What an optimal P, Q and G certificate looks like

Example 1: diaziridine with its C–N3 bond stretched to 2.20 Å, in 6-31G*

Diaziridine (CH₄N₂, SMILES C1NN1, with its heavy atoms numbered from the left), with its C–N3 bond stretched from 1.43 to 2.20 Å. Its nuclei are fixed at these points, in Å:
C 0.187 0.017 1.114
N2 0.204 0.295 −0.142
N3 −0.468 −0.42 −0.941
H4 −0.4 −0.818 1.442
H5 0.748 0.607 1.812
H6 0.775 1.103 −0.445
H7 −0.39 −0.119 −1.911
We keep 18 electrons in 47 localized RHF/6-31G* orbitals, and freeze 6 core electrons. Filled in Hartree–Fock: 1 = σ(C–N2), 2 = π(C–N2), 3 = π*(C–N3), 4 = σ(C–H4), 5 = σ(C–H5), 6 = σ(N2–N3), 7 = σ(N2–H6), 8 = sp(N3), 9 = σ(N3–H7). Empty: 10 = σ*(C–N2), 11 = p(C) − p(N2) + p(N3), 12 = σ*(C–H4), 13 = σ*(C–H5), 14 = σ*(N2–N3), 15 = σ*(N2–H6), 16 = σ*(N3–H7). Outer (empty, and beyond the valence shells): 17–25 = s, px, py, pz, dxy, dyz, dz², dxz, dx²−y² on C; 26–34 = s, px, py, pz, dxy, dyz, dz², dxz, dx²−y² on N2; 35–43 = s, px, py, pz, dxy, dyz, dz², dxz, dx²−y² on N3; 44 = s on H4; 45 = s on H5; 46 = s on H6; 47 = s on H7.

H is the Hamiltonian in these orbitals, defined by its integrals rounded to doubles, and E₀ is its lowest singlet energy, in this finite basis and not the continuum. Energies are in millihartree, measured from the Hartree–Fock energy, rounded to −148.95942 hartree. Hartree–Fock means the solution that our iterations reach, which need not be the lowest. Bounds are proved, rounding errors included, and other numbers are only computed. The bounds are rounded outwards, and the windows between them come from the printed numbers. A solve can stop short of its optimum, usually by under 0.1 millihartree, so two solves of the same program can differ slightly.

A lower bound L comes from a semidefinite program that writes H − L as a sum of squares, plus terms that vanish at this electron number and spin. The P, Q and G conditions supply the squares O†O in which O is a sum of terms a_p a_q (P), of terms a†_p a†_q (Q), or of terms a†_p a_q and a constant (G).

An upper bound comes from a trial state, for which we try two or more choices of orbitals and starting point, suggested by a rough solve of a larger program that also has squares of cubic operators, and keep the most promising. Apart from the bound, we compute the state's second-order perturbation correction, from a random sample of its terms if there are too many to sum.

A selected-CI trial state of about 500,000 determinants in localized orbitals gives E₀ ≤ −474.1, and second-order perturbation theory would lower its energy by 28.2. P, Q and G give E₀ ≥ −678.1, so the window between the bounds is 204.0 wide.

Each condition splits into blocks by the spin of O. Singlet P has the terms b(p,q) = (a_p↑ a_q↓ + a_q↑ a_p↓)/√2 and b(p,p) = a_p↑ a_p↓, and singlet Q has their adjoints. Singlet G has e(p,q) = (a†_p↑ a_q↑ + a†_p↓ a_q↓)/√2. For a triplet block we show one spin component, which carries the weight of all three. Every term of G has its Hartree–Fock mean subtracted. A block's weight is the sum of its squared coefficients, its rank counts its orthogonal squares that weigh over 1 millihartree, and its slack is the mean of its squares in the trial state. The slacks add up to the window, apart from rounding. A spin multiplet of squares counts once in the rank, and in full in the weight.
block | rank | weight | slack
singlet P | 734 | 61000 | 30.27
triplet P | 595 | 120000 | 20.77
singlet Q | 24 | 2100 | 9.10
triplet Q | 2 | 130 | 0.63
singlet G | 339 | 83000 | 111.25
triplet G | 196 | 40000 | 31.89

Let Z be a block's Gram matrix, so that its squares sum to Σ Z_AB A†B over its terms A and B. A term's weight is Z_AA. Completing the square on A splits off Z_AA O†O, with O = Σ_B (Z_AB/Z_AA) B. The bound is tight only if O nearly annihilates the ground state. If Hartree–Fock dominates that state, O is built mostly of terms that annihilate Hartree–Fock, and uses the other terms X to cancel what correlation leaves. If X is nearly orthogonal to the rest of those, its best coefficient is about −Σ_B c_B ⟨X†B⟩/⟨X†X⟩, where the c_B are the coefficients of the terms that annihilate Hartree–Fock. Below, means are in the trial state, in thousandths.

Singlet P. Here are some of its heaviest terms.
term | orbitals | weight
b(41,41) | outer dz²(N3) | 370
b(23,23) | outer dz²(C) | 360
b(40,40) | outer dyz(N3) | 350
b(42,42) | outer dxz(N3) | 340
b(22,22) | outer dyz(C) | 340
b(30,30) | outer dxy(N2) | 330
b(25,25) | outer dx²−y²(C) | 330
b(32,32) | outer dz²(N2) | 320

Complete the square on b(41,41). The largest term of O that doesn't annihilate Hartree–Fock is X = b(8,8), for sp(N3), with ⟨X†X⟩ = 978. The largest that do are these.
term B | orbitals | coefficient | ⟨B†B⟩ | ⟨X†B⟩
b(41,41) | outer dz²(N3) | 1.00 | 0.36 | −10
b(40,40) | outer dyz(N3) | 0.62 | 0.41 | −12
b(42,42) | outer dxz(N3) | 0.61 | 0.43 | −10
b(16,16) | σ*(N3–H7) | 0.18 | 7.1 | −18
b(39,39) | outer dxy(N3) | 0.15 | 0.48 | −15
b(43,43) | outer dx²−y²(N3) | 0.15 | 0.50 | −15
b(40,14) | outer dyz(N3) and σ*(N2–N3) | 0.13 | 0.37 | −10
These suggest −(−1.00·10 − 0.62·12 − 0.61·10 − 0.18·18 − 0.15·15 − 0.15·15 − 0.13·10)/978 = 0.033 for the coefficient of X, and the certificate has 0.080.
With only the terms that annihilate Hartree–Fock, ⟨O†O⟩ would be 5.6. With all its terms it is 3.9.

Complete the square on b(32,32). The largest term of O that doesn't annihilate Hartree–Fock is X = b(1,1), for σ(C–N2), with ⟨X†X⟩ = 977. The largest that do are these.
term B | orbitals | coefficient | ⟨B†B⟩ | ⟨X†B⟩
b(32,32) | outer dz²(N2) | 1.00 | 0.30 | −11
b(31,31) | outer dyz(N2) | 0.60 | 0.32 | −10
b(33,33) | outer dxz(N2) | 0.59 | 0.32 | −10
b(30,30) | outer dxy(N2) | 0.19 | 0.34 | −4
b(10,10) | σ*(C–N2) | 0.19 | 3.2 | −48
b(34,34) | outer dx²−y²(N2) | 0.17 | 0.41 | −4
b(23,10) | outer dz²(C) and σ*(C–N2) | 0.13 | 0.29 | −8
b(14,14) | σ*(N2–N3) | 0.11 | 4.5 | −6
These suggest −(−1.00·11 − 0.60·10 − 0.59·10 − 0.19·4 − 0.19·48 − 0.17·4 − 0.13·8 − 0.11·6)/977 = 0.036 for the coefficient of X, and the certificate has 0.070.
With only the terms that annihilate Hartree–Fock, ⟨O†O⟩ would be 4.8. With all its terms it is 3.8.

Triplet P. Here are some of its heaviest terms.
term | orbitals | weight
a43↑ a39↑ | outer dx²−y²(N3) and outer dxy(N3) | 990
a44↑ a4↑ | outer s(H4) and σ(C–H4) | 960
a45↑ a5↑ | outer s(H5) and σ(C–H5) | 960
a47↑ a9↑ | outer s(H7) and σ(N3–H7) | 950
a41↑ a8↑ | outer dz²(N3) and sp(N3) | 930
a43↑ a3↑ | outer dx²−y²(N3) and π*(C–N3) | 930
a23↑ a1↑ | outer dz²(C) and σ(C–N2) | 920
a40↑ a8↑ | outer dyz(N3) and sp(N3) | 890

Complete the square on a43↑ a39↑. The largest term of O that doesn't annihilate Hartree–Fock is X = a8↑ a3↑, for sp(N3) and π*(C–N3), with ⟨X†X⟩ = 939. The largest that do are these.
term B | orbitals | coefficient | ⟨B†B⟩ | ⟨X†B⟩
a43↑ a39↑ | outer dx²−y²(N3) and outer dxy(N3) | 1.00 | 0.21 | 11
a42↑ a40↑ | outer dxz(N3) and outer dyz(N3) | 0.41 | 0.044 | 5
a37↑ a36↑ | outer py(N3) and outer px(N3) | −0.12 | 0.22 | −12
a43↑ a14↑ | outer dx²−y²(N3) and σ*(N2–N3) | 0.10 | 0.076 | 5
a36↑ a14↑ | outer px(N3) and σ*(N2–N3) | 0.06 | 0.12 | 0
These suggest −(1.00·11 + 0.41·5 + 0.12·12 + 0.10·5)/939 = −0.016 for the coefficient of X, and the certificate has −0.022.
With only the terms that annihilate Hartree–Fock, ⟨O†O⟩ would be 0.52. With all its terms it is 0.08.

Complete the square on a43↑ a3↑. Its largest terms are these.
term B | orbitals | coefficient | ⟨B†B⟩
a43↑ a3↑ | outer dx²−y²(N3) and π*(C–N3) | 1.00 | 0.99
a39↑ a8↑ | outer dxy(N3) and sp(N3) | −0.58 | 1.1
a41↑ a8↑ | outer dz²(N3) and sp(N3) | −0.26 | 1.2
a39↑ a6↑ | outer dxy(N3) and σ(N2–N3) | 0.26 | 1.6
a43↑ a11↑ | outer dx²−y²(N3) and p(C) − p(N2) + p(N3) | −0.22 | 0.14
a35↑ a8↑ | outer s(N3) and sp(N3) | −0.14 | 0.55
With only the terms that annihilate Hartree–Fock, ⟨O†O⟩ would be 0.44. With all its terms it is 0.44.

Singlet Q. Here are some of its heaviest terms.
term | orbitals | weight
b(6,6)† | σ(N2–N3) | 250
b(1,1)† | σ(C–N2) | 240
b(7,7)† | σ(N2–H6) | 240
b(9,9)† | σ(N3–H7) | 200
b(4,4)† | σ(C–H4) | 200
b(5,5)† | σ(C–H5) | 200
b(8,8)† | sp(N3) | 130
b(2,1)† | π(C–N2) and σ(C–N2) | 93

Complete the square on b(6,6)†. The largest term of O that doesn't annihilate Hartree–Fock is X = b(14,14)†, for σ*(N2–N3), with ⟨X†X⟩ = 977. The largest that do are these.
term B | orbitals | coefficient | ⟨B†B⟩ | ⟨X†B⟩
b(6,6)† | σ(N2–N3) | 1.00 | 5.0 | −55
b(3,3)† | π*(C–N3) | 0.11 | 26.7 | −14
b(3,2)† | π*(C–N3) and π(C–N2) | −0.10 | 12.5 | 6
b(8,8)† | sp(N3) | 0.08 | 6.5 | −21
b(2,2)† | π(C–N2) | 0.08 | 18.6 | −5
These suggest −(−1.00·55 − 0.11·14 − 0.10·6 − 0.08·21 − 0.08·5)/977 = 0.061 for the coefficient of X, and the certificate has 0.084.
With only the terms that annihilate Hartree–Fock, ⟨O†O⟩ would be 7.5. With all its terms it is 4.0.

Triplet Q. Here are some of its heaviest terms.
term | orbitals | weight
a†11↑ a†2↑ | p(C) − p(N2) + p(N3) and π(C–N2) | 31
a†14↑ a†6↑ | σ*(N2–N3) and σ(N2–N3) | 29
a†8↑ a†3↑ | sp(N3) and π*(C–N3) | 15
a†10↑ a†1↑ | σ*(C–N2) and σ(C–N2) | 13
a†15↑ a†7↑ | σ*(N2–H6) and σ(N2–H6) | 13
a†11↑ a†3↑ | p(C) − p(N2) + p(N3) and π*(C–N3) | 10

Complete the square on a†11↑ a†2↑. The largest term of O that doesn't annihilate Hartree–Fock is X = a†46↑ a†15↑, for outer s(H6) and σ*(N2–H6), with ⟨X†X⟩ = 988. The largest that do are these.
term B | orbitals | coefficient | ⟨B†B⟩ | ⟨X†B⟩
a†11↑ a†2↑ | p(C) − p(N2) + p(N3) and π(C–N2) | 1.00 | 10.1 | 0
a†14↑ a†6↑ | σ*(N2–N3) and σ(N2–N3) | −0.97 | 6.1 | 0
a†10↑ a†1↑ | σ*(C–N2) and σ(C–N2) | 0.64 | 6.4 | 0
a†15↑ a†7↑ | σ*(N2–H6) and σ(N2–H6) | −0.64 | 5.5 | 4
a†11↑ a†3↑ | p(C) − p(N2) + p(N3) and π*(C–N3) | −0.58 | 12.1 | 0
a†16↑ a†9↑ | σ*(N3–H7) and σ(N3–H7) | 0.32 | 5.3 | 0
a†12↑ a†4↑ | σ*(C–H4) and σ(C–H4) | 0.20 | 6.0 | 0
a†13↑ a†5↑ | σ*(C–H5) and σ(C–H5) | 0.20 | 5.9 | 0
These suggest −(−0.64·4)/988 = 0.003 for the coefficient of X, and the certificate has 0.006.
With only the terms that annihilate Hartree–Fock, ⟨O†O⟩ would be 19.0. With all its terms it is 19.0.

Singlet G. Here are some of its heaviest terms.
term | orbitals | weight
e(6,14) | σ*(N2–N3) → σ(N2–N3) | 750
e(1,10) | σ*(C–N2) → σ(C–N2) | 720
e(1,23) | outer dz²(C) → σ(C–N2) | 670
e(1,32) | outer dz²(N2) → σ(C–N2) | 640
e(9,16) | σ*(N3–H7) → σ(N3–H7) | 600
e(7,15) | σ*(N2–H6) → σ(N2–H6) | 570
e(4,12) | σ*(C–H4) → σ(C–H4) | 560
e(5,13) | σ*(C–H5) → σ(C–H5) | 560

Complete the square on e(6,14). The largest term of O that doesn't annihilate Hartree–Fock is X = e(14,6), for σ(N2–N3) → σ*(N2–N3), with ⟨X†X⟩ = 985. The largest that do are these.
term B | orbitals | coefficient | ⟨B†B⟩ | ⟨X†B⟩
e(6,14) | σ*(N2–N3) → σ(N2–N3) | 1.00 | 13.9 | −55
e(8,8) | sp(N3) | −0.29 | 20.8 | 0
e(6,40) | outer dyz(N3) → σ(N2–N3) | −0.28 | 0.58 | 4
e(9,9) | σ(N3–H7) | −0.26 | 23.0 | 0
e(6,42) | outer dxz(N3) → σ(N2–N3) | −0.26 | 0.55 | 4
e(3,11) | p(C) − p(N2) + p(N3) → π*(C–N3) | 0.25 | 42.6 | −64
e(6,39) | outer dxy(N3) → σ(N2–N3) | −0.25 | 0.43 | 4
e(16,16) | σ*(N3–H7) | −0.24 | 18.8 | 0
These suggest −(−1.00·55 − 0.28·4 − 0.26·4 − 0.25·64 − 0.25·4)/985 = 0.075 for the coefficient of X, and the certificate has 0.150.
With only the terms that annihilate Hartree–Fock, ⟨O†O⟩ would be 54.6. With all its terms it is 7.9.

Complete the square on e(1,32). The largest term of O that doesn't annihilate Hartree–Fock is X = e(32,1), for σ(C–N2) → outer dz²(N2), with ⟨X†X⟩ = 986. The largest that do are these.
term B | orbitals | coefficient | ⟨B†B⟩ | ⟨X†B⟩
e(1,32) | outer dz²(N2) → σ(C–N2) | 1.00 | 1.0 | −11
e(1,10) | σ*(C–N2) → σ(C–N2) | −0.41 | 11.0 | 5
e(2,33) | outer dxz(N2) → π(C–N2) | 0.40 | 0.80 | −9
e(7,31) | outer dyz(N2) → σ(N2–H6) | 0.34 | 0.65 | −7
e(2,31) | outer dyz(N2) → π(C–N2) | −0.30 | 0.52 | 7
e(1,1) | σ(C–N2) | 0.30 | 18.3 | 3
These suggest −(−1.00·11 − 0.41·5 − 0.40·9 − 0.34·7 − 0.30·7 + 0.30·3)/986 = 0.021 for the coefficient of X, and the certificate has 0.053.
With only the terms that annihilate Hartree–Fock, ⟨O†O⟩ would be 9.6. With all its terms it is 3.8.

Triplet G. Here are some of its heaviest terms.
term | orbitals | weight
a†9↓ a47↑ | outer s(H7) → σ(N3–H7) | 720
a†4↓ a44↑ | outer s(H4) → σ(C–H4) | 670
a†7↓ a46↑ | outer s(H6) → σ(N2–H6) | 660
a†5↓ a45↑ | outer s(H5) → σ(C–H5) | 650
a†1↓ a23↑ | outer dz²(C) → σ(C–N2) | 370
a†1↓ a32↑ | outer dz²(N2) → σ(C–N2) | 360
a†8↓ a39↑ | outer dxy(N3) → sp(N3) | 350
a†8↓ a43↑ | outer dx²−y²(N3) → sp(N3) | 340

Complete the square on a†9↓ a47↑. The largest term of O that doesn't annihilate Hartree–Fock is X = a†16↓ a9↑, for σ(N3–H7) → σ*(N3–H7), with ⟨X†X⟩ = 981. The largest that do are these.
term B | orbitals | coefficient | ⟨B†B⟩ | ⟨X†B⟩
a†9↓ a47↑ | outer s(H7) → σ(N3–H7) | 1.00 | 0.65 | 8
a†9↓ a16↑ | σ*(N3–H7) → σ(N3–H7) | 0.39 | 7.1 | 77
a†9↓ a41↑ | outer dz²(N3) → σ(N3–H7) | 0.25 | 0.34 | 4
a†9↓ a38↑ | outer pz(N3) → σ(N3–H7) | −0.23 | 0.20 | 6
a†9↓ a40↑ | outer dyz(N3) → σ(N3–H7) | −0.15 | 0.30 | −4
a†9↓ a37↑ | outer py(N3) → σ(N3–H7) | 0.15 | 0.60 | −3
These suggest −(1.00·8 + 0.39·77 + 0.25·4 − 0.23·6 + 0.15·4 − 0.15·3)/981 = −0.039 for the coefficient of X, and the certificate has −0.046.
With only the terms that annihilate Hartree–Fock, ⟨O†O⟩ would be 2.2. With all its terms it is 0.34.

Complete the square on a†8↓ a39↑. The largest term of O that doesn't annihilate Hartree–Fock is X = a†39↓ a8↑, for sp(N3) → outer dxy(N3), with ⟨X†X⟩ = 984. The largest that do are these.
term B | orbitals | coefficient | ⟨B†B⟩ | ⟨X†B⟩
a†8↓ a39↑ | outer dxy(N3) → sp(N3) | 1.00 | 0.58 | 15
a†3↓ a43↑ | outer dx²−y²(N3) → π*(C–N3) | 0.72 | 0.48 | −5
a†9↓ a42↑ | outer dxz(N3) → σ(N3–H7) | 0.49 | 0.29 | 2
a†9↓ a40↑ | outer dyz(N3) → σ(N3–H7) | 0.34 | 0.30 | 1
a†6↓ a39↑ | outer dxy(N3) → σ(N2–N3) | −0.29 | 0.19 | −2
a†8↓ a36↑ | outer px(N3) → sp(N3) | 0.24 | 1.0 | 2
a†6↓ a42↑ | outer dxz(N3) → σ(N2–N3) | −0.24 | 0.19 | 0
These suggest −(1.00·15 − 0.72·5 + 0.49·2 + 0.34·1 + 0.29·2 + 0.24·2)/984 = −0.014 for the coefficient of X, and the certificate has −0.030.
With only the terms that annihilate Hartree–Fock, ⟨O†O⟩ would be 2.2. With all its terms it is 1.5.

Example 2: diaziridine with its C–N3 bond stretched to 2.00 Å, in 6-31G*

The definitions and methods carry over from above, with every symbol now referring to this example.

Diaziridine (CH₄N₂, SMILES C1NN1, with its heavy atoms numbered from the left), with its C–N3 bond stretched from 1.43 to 2.00 Å. Its nuclei are fixed at these points, in Å:
C −0.017 −0.133 1.021
N2 −0.181 0.69 −0.139
N3 0.201 −0.491 −0.933
H4 −0.878 −0.695 1.334
H5 0.949 −0.319 1.462
H6 0.571 1.372 −0.235
H7 −0.676 −0.955 −1.18
We keep 18 electrons in 47 localized RHF/6-31G* orbitals, and freeze 6 core electrons. Filled in Hartree–Fock: 1 = σ(C–N2), 2 = p(C) + p(N3), 3 = σ(C–H4), 4 = σ(C–H5), 5 = sp(N2), 6 = σ(N2–N3), 7 = σ(N2–H6), 8 = sp(N3), 9 = σ(N3–H7). Empty: 10 = σ*(C–N2), 11 = σ*(C–N3), 12 = σ*(C–H4), 13 = σ*(C–H5), 14 = σ*(N2–N3), 15 = σ*(N2–H6), 16 = σ*(N3–H7). Outer (empty, and beyond the valence shells): 17–25 = s, px, py, pz, dxy, dyz, dz², dxz, dx²−y² on C; 26–34 = s, px, py, pz, dxy, dyz, dz², dxz, dx²−y² on N2; 35–43 = s, px, py, pz, dxy, dyz, dz², dxz, dx²−y² on N3; 44 = s on H4; 45 = s on H5; 46 = s on H6; 47 = s on H7.

Energies are in millihartree, measured from the Hartree–Fock energy, rounded to −148.91453 hartree.

A selected-CI trial state of about 1 million determinants in localized orbitals gives E₀ ≤ −491.4, and second-order perturbation theory would lower its energy by 24.2. P, Q and G give E₀ ≥ −688.6, so the window between the bounds is 197.2 wide.

block | rank | weight | slack
singlet P | 733 | 59000 | 29.64
triplet P | 593 | 110000 | 21.62
singlet Q | 24 | 1800 | 8.11
triplet Q | 3 | 67 | 0.45
singlet G | 339 | 80000 | 105.95
triplet G | 198 | 38000 | 31.34

Singlet P. Here are some of its heaviest terms.
term | orbitals | weight
b(43,43) | outer dx²−y²(N3) | 360
b(34,34) | outer dx²−y²(N2) | 350
b(39,39) | outer dxy(N3) | 350
b(31,31) | outer dyz(N2) | 340
b(24,24) | outer dxz(C) | 340
b(30,30) | outer dxy(N2) | 340
b(22,22) | outer dyz(C) | 330
b(25,25) | outer dx²−y²(C) | 330

Complete the square on b(43,43). The largest term of O that doesn't annihilate Hartree–Fock is X = b(8,8), for sp(N3), with ⟨X†X⟩ = 977. The largest that do are these.
term B | orbitals | coefficient | ⟨B†B⟩ | ⟨X†B⟩
b(43,43) | outer dx²−y²(N3) | 1.00 | 0.48 | −15
b(39,39) | outer dxy(N3) | 0.83 | 0.46 | −14
b(42,42) | outer dxz(N3) | 0.31 | 0.46 | −15
b(40,40) | outer dyz(N3) | 0.31 | 0.30 | −8
b(41,41) | outer dz²(N3) | 0.14 | 0.29 | −10
b(16,16) | σ*(N3–H7) | 0.12 | 7.5 | −20
b(39,16) | outer dxy(N3) and σ*(N3–H7) | −0.12 | 0.26 | 8
These suggest −(−1.00·15 − 0.83·14 − 0.31·15 − 0.31·8 − 0.14·10 − 0.12·20 − 0.12·8)/977 = 0.039 for the coefficient of X, and the certificate has 0.095.
With only the terms that annihilate Hartree–Fock, ⟨O†O⟩ would be 6.4. With all its terms it is 4.6.

Complete the square on b(22,22). The largest term of O that doesn't annihilate Hartree–Fock is X = b(1,1), for σ(C–N2), with ⟨X†X⟩ = 965. The largest that do are these.
term B | orbitals | coefficient | ⟨B†B⟩ | ⟨X†B⟩
b(22,22) | outer dyz(C) | 1.00 | 0.17 | −8
b(23,23) | outer dz²(C) | 0.61 | 0.18 | −6
b(25,23) | outer dx²−y²(C) and outer dz²(C) | 0.37 | 0.092 | −3
b(25,25) | outer dx²−y²(C) | 0.31 | 0.28 | −6
b(21,21) | outer dxy(C) | 0.29 | 0.28 | −6
These suggest −(−1.00·8 − 0.61·6 − 0.37·3 − 0.31·6 − 0.29·6)/965 = 0.017 for the coefficient of X, and the certificate has 0.059.
With only the terms that annihilate Hartree–Fock, ⟨O†O⟩ would be 4.4. With all its terms it is 2.7.

Triplet P. Here are some of its heaviest terms.
term | orbitals | weight
a30↑ a5↑ | outer dxy(N2) and sp(N2) | 1100
a47↑ a9↑ | outer s(H7) and σ(N3–H7) | 1000
a45↑ a4↑ | outer s(H5) and σ(C–H5) | 1000
a46↑ a7↑ | outer s(H6) and σ(N2–H6) | 1000
a33↑ a5↑ | outer dxz(N2) and sp(N2) | 1000
a34↑ a5↑ | outer dx²−y²(N2) and sp(N2) | 980
a43↑ a39↑ | outer dx²−y²(N3) and outer dxy(N3) | 950
a39↑ a8↑ | outer dxy(N3) and sp(N3) | 940

Complete the square on a30↑ a5↑. The largest term of O that doesn't annihilate Hartree–Fock is X = a7↑ a5↑, for σ(N2–H6) and sp(N2), with ⟨X†X⟩ = 971. The largest that do are these.
term B | orbitals | coefficient | ⟨B†B⟩ | ⟨X†B⟩
a30↑ a5↑ | outer dxy(N2) and sp(N2) | 1.00 | 0.93 | −2
a34↑ a7↑ | outer dx²−y²(N2) and σ(N2–H6) | −0.35 | 1.3 | 1
a34↑ a6↑ | outer dx²−y²(N2) and σ(N2–N3) | 0.24 | 1.5 | 0
a28↑ a5↑ | outer py(N2) and sp(N2) | 0.22 | 0.90 | −2
a30↑ a7↑ | outer dxy(N2) and σ(N2–H6) | −0.18 | 1.3 | −1
a32↑ a6↑ | outer dz²(N2) and σ(N2–N3) | −0.16 | 1.3 | 0
These suggest −(−1.00·2 − 0.35·1 − 0.22·2 + 0.18·1)/971 = 0.003 for the coefficient of X, and the certificate has 0.005.
With only the terms that annihilate Hartree–Fock, ⟨O†O⟩ would be 0.47. With all its terms it is 0.46.

Complete the square on a47↑ a9↑. Its largest terms are these.
term B | orbitals | coefficient | ⟨B†B⟩
a47↑ a9↑ | outer s(H7) and σ(N3–H7) | 1.00 | 0.13
a16↑ a9↑ | σ*(N3–H7) and σ(N3–H7) | 0.45 | 2.5
a47↑ a8↑ | outer s(H7) and sp(N3) | −0.22 | 0.84
a43↑ a9↑ | outer dx²−y²(N3) and σ(N3–H7) | 0.18 | 1.2
a39↑ a9↑ | outer dxy(N3) and σ(N3–H7) | 0.18 | 1.2
a47↑ a6↑ | outer s(H7) and σ(N2–N3) | −0.13 | 0.82
With only the terms that annihilate Hartree–Fock, ⟨O†O⟩ would be 0.17. With all its terms it is 0.18.

Singlet Q. Here are some of its heaviest terms.
term | orbitals | weight
b(7,7)† | σ(N2–H6) | 210
b(3,3)† | σ(C–H4) | 190
b(9,9)† | σ(N3–H7) | 190
b(4,4)† | σ(C–H5) | 190
b(5,5)† | sp(N2) | 150
b(1,1)† | σ(C–N2) | 140
b(8,8)† | sp(N3) | 130
b(6,6)† | σ(N2–N3) | 120

Complete the square on b(7,7)†. The largest term of O that doesn't annihilate Hartree–Fock is X = b(15,15)†, for σ*(N2–H6), with ⟨X†X⟩ = 984. The largest that do are these.
term B | orbitals | coefficient | ⟨B†B⟩ | ⟨X†B⟩
b(7,7)† | σ(N2–H6) | 1.00 | 8.4 | −76
b(5,5)† | sp(N2) | 0.15 | 7.1 | −18
b(1,1)† | σ(C–N2) | 0.09 | 8.2 | −6
b(6,6)† | σ(N2–N3) | 0.07 | 9.3 | −5
b(7,5)† | σ(N2–H6) and sp(N2) | 0.05 | 2.5 | 14
b(15,5)† | σ*(N2–H6) and sp(N2) | 0.05 | 14.0 | −3
These suggest −(−1.00·76 − 0.15·18 − 0.09·6 − 0.07·5 + 0.05·14 − 0.05·3)/984 = 0.080 for the coefficient of X, and the certificate has 0.106.
With only the terms that annihilate Hartree–Fock, ⟨O†O⟩ would be 10.3. With all its terms it is 4.0.

Triplet Q. Here are some of its heaviest terms.
term | orbitals | weight
a†14↑ a†6↑ | σ*(N2–N3) and σ(N2–N3) | 21
a†11↑ a†2↑ | σ*(C–N3) and p(C) + p(N3) | 12

Complete the square on a†14↑ a†6↑. The largest term of O that doesn't annihilate Hartree–Fock is X = a†38↑ a†11↑, for outer pz(N3) and σ*(C–N3), with ⟨X†X⟩ = 922. The largest that do are these.
term B | orbitals | coefficient | ⟨B†B⟩ | ⟨X†B⟩
a†14↑ a†6↑ | σ*(N2–N3) and σ(N2–N3) | 1.00 | 12.1 | 0
a†11↑ a†2↑ | σ*(C–N3) and p(C) + p(N3) | −0.69 | 16.9 | 19
a†16↑ a†9↑ | σ*(N3–H7) and σ(N3–H7) | −0.56 | 5.4 | 0
a†11↑ a†6↑ | σ*(C–N3) and σ(N2–N3) | 0.47 | 19.9 | −6
a†11↑ a†5↑ | σ*(C–N3) and sp(N2) | −0.27 | 14.0 | −1
a†15↑ a†7↑ | σ*(N2–H6) and σ(N2–H6) | 0.23 | 5.5 | 0
a†14↑ a†8↑ | σ*(N2–N3) and sp(N3) | 0.22 | 12.2 | 0
a†14↑ a†9↑ | σ*(N2–N3) and σ(N3–H7) | 0.21 | 13.9 | 0
These suggest −(−0.69·19 − 0.47·6 + 0.27·1)/922 = 0.017 for the coefficient of X, and the certificate has 0.021.
With only the terms that annihilate Hartree–Fock, ⟨O†O⟩ would be 19.0. With all its terms it is 18.3.

Singlet G. Here are some of its heaviest terms.
term | orbitals | weight
e(9,16) | σ*(N3–H7) → σ(N3–H7) | 600
e(7,15) | σ*(N2–H6) → σ(N2–H6) | 590
e(5,30) | outer dxy(N2) → sp(N2) | 590
e(1,10) | σ*(C–N2) → σ(C–N2) | 590
e(9,47) | outer s(H7) → σ(N3–H7) | 570
e(5,33) | outer dxz(N2) → sp(N2) | 570
e(7,46) | outer s(H6) → σ(N2–H6) | 560
e(3,12) | σ*(C–H4) → σ(C–H4) | 550

Complete the square on e(9,16). The largest term of O that doesn't annihilate Hartree–Fock is X = e(16,9), for σ(N3–H7) → σ*(N3–H7), with ⟨X†X⟩ = 985. The largest that do are these.
term B | orbitals | coefficient | ⟨B†B⟩ | ⟨X†B⟩
e(9,16) | σ*(N3–H7) → σ(N3–H7) | 1.00 | 11.9 | −78
e(9,47) | outer s(H7) → σ(N3–H7) | 0.41 | 0.94 | −9
e(9,36) | outer px(N3) → σ(N3–H7) | 0.31 | 1.3 | −8
e(9,35) | outer s(N3) → σ(N3–H7) | −0.29 | 0.27 | 3
e(9,39) | outer dxy(N3) → σ(N3–H7) | 0.23 | 0.97 | −4
e(47,47) | outer s(H7) | −0.23 | 1.3 | 0
e(8,8) | sp(N3) | 0.23 | 22.8 | 0
e(2,38) | outer pz(N3) → p(C) + p(N3) | 0.22 | 2.9 | −20
These suggest −(−1.00·78 − 0.41·9 − 0.31·8 − 0.29·3 − 0.23·4 − 0.22·20)/985 = 0.092 for the coefficient of X, and the certificate has 0.151.
With only the terms that annihilate Hartree–Fock, ⟨O†O⟩ would be 47.4. With all its terms it is 5.0.

Complete the square on e(7,46). The largest term of O that doesn't annihilate Hartree–Fock is X = e(15,7), for σ(N2–H6) → σ*(N2–H6), with ⟨X†X⟩ = 985. The largest that do are these.
term B | orbitals | coefficient | ⟨B†B⟩ | ⟨X†B⟩
e(7,46) | outer s(H6) → σ(N2–H6) | 1.00 | 0.83 | −9
e(7,15) | σ*(N2–H6) → σ(N2–H6) | 0.44 | 11.3 | −76
e(7,7) | σ(N2–H6) | −0.23 | 23.0 | 2
e(15,15) | σ*(N2–H6) | −0.18 | 18.2 | −2
e(5,46) | outer s(H6) → sp(N2) | −0.14 | 0.063 | 0
e(5,30) | outer dxy(N2) → sp(N2) | −0.13 | 1.3 | 3
e(15,46) | outer s(H6) → σ*(N2–H6) | −0.12 | 0.92 | 3
e(46,46) | outer s(H6) | −0.11 | 1.2 | 0
These suggest −(−1.00·9 − 0.44·76 − 0.23·2 + 0.18·2 − 0.13·3 − 0.12·3)/985 = 0.044 for the coefficient of X, and the certificate has 0.058.
With only the terms that annihilate Hartree–Fock, ⟨O†O⟩ would be 4.1. With all its terms it is 1.1.

Triplet G. Here are some of its heaviest terms.
term | orbitals | weight
a†7↓ a46↑ | outer s(H6) → σ(N2–H6) | 680
a†3↓ a44↑ | outer s(H4) → σ(C–H4) | 640
a†4↓ a45↑ | outer s(H5) → σ(C–H5) | 630
a†5↓ a30↑ | outer dxy(N2) → sp(N2) | 380
a†8↓ a42↑ | outer dxz(N3) → sp(N3) | 370
a†5↓ a33↑ | outer dxz(N2) → sp(N2) | 340
a†5↓ a34↑ | outer dx²−y²(N2) → sp(N2) | 330
a†1↓ a22↑ | outer dyz(C) → σ(C–N2) | 330

Complete the square on a†7↓ a46↑. The largest term of O that doesn't annihilate Hartree–Fock is X = a†15↓ a7↑, for σ(N2–H6) → σ*(N2–H6), with ⟨X†X⟩ = 981. The largest that do are these.
term B | orbitals | coefficient | ⟨B†B⟩ | ⟨X†B⟩
a†7↓ a46↑ | outer s(H6) → σ(N2–H6) | 1.00 | 0.56 | 9
a†7↓ a15↑ | σ*(N2–H6) → σ(N2–H6) | 0.37 | 6.9 | 76
a†7↓ a27↑ | outer px(N2) → σ(N2–H6) | 0.27 | 0.58 | −6
a†7↓ a30↑ | outer dxy(N2) → σ(N2–H6) | 0.20 | 0.32 | 5
a†7↓ a26↑ | outer s(N2) → σ(N2–H6) | 0.18 | 0.25 | −4
These suggest −(1.00·9 + 0.37·76 − 0.27·6 + 0.20·5 − 0.18·4)/981 = −0.036 for the coefficient of X, and the certificate has −0.046.
With only the terms that annihilate Hartree–Fock, ⟨O†O⟩ would be 2.1. With all its terms it is 0.35.

Complete the square on a†5↓ a30↑. The largest term of O that doesn't annihilate Hartree–Fock is X = a†30↓ a5↑, for sp(N2) → outer dxy(N2), with ⟨X†X⟩ = 983. The largest that do are these.
term B | orbitals | coefficient | ⟨B†B⟩ | ⟨X†B⟩
a†5↓ a30↑ | outer dxy(N2) → sp(N2) | 1.00 | 0.60 | 15
a†1↓ a31↑ | outer dyz(N2) → σ(C–N2) | −0.52 | 0.27 | −1
a†7↓ a34↑ | outer dx²−y²(N2) → σ(N2–H6) | 0.50 | 0.32 | −4
a†6↓ a34↑ | outer dx²−y²(N2) → σ(N2–N3) | −0.40 | 0.25 | 3
a†6↓ a31↑ | outer dyz(N2) → σ(N2–N3) | 0.29 | 0.23 | 0
a†7↓ a30↑ | outer dxy(N2) → σ(N2–H6) | −0.24 | 0.32 | −1
a†1↓ a34↑ | outer dx²−y²(N2) → σ(C–N2) | −0.23 | 0.23 | 2
a†6↓ a32↑ | outer dz²(N2) → σ(N2–N3) | −0.22 | 0.22 | −3
These suggest −(1.00·15 + 0.52·1 − 0.50·4 − 0.40·3 + 0.24·1 − 0.23·2 + 0.22·3)/983 = −0.013 for the coefficient of X, and the certificate has −0.028.
With only the terms that annihilate Hartree–Fock, ⟨O†O⟩ would be 2.0. With all its terms it is 1.5.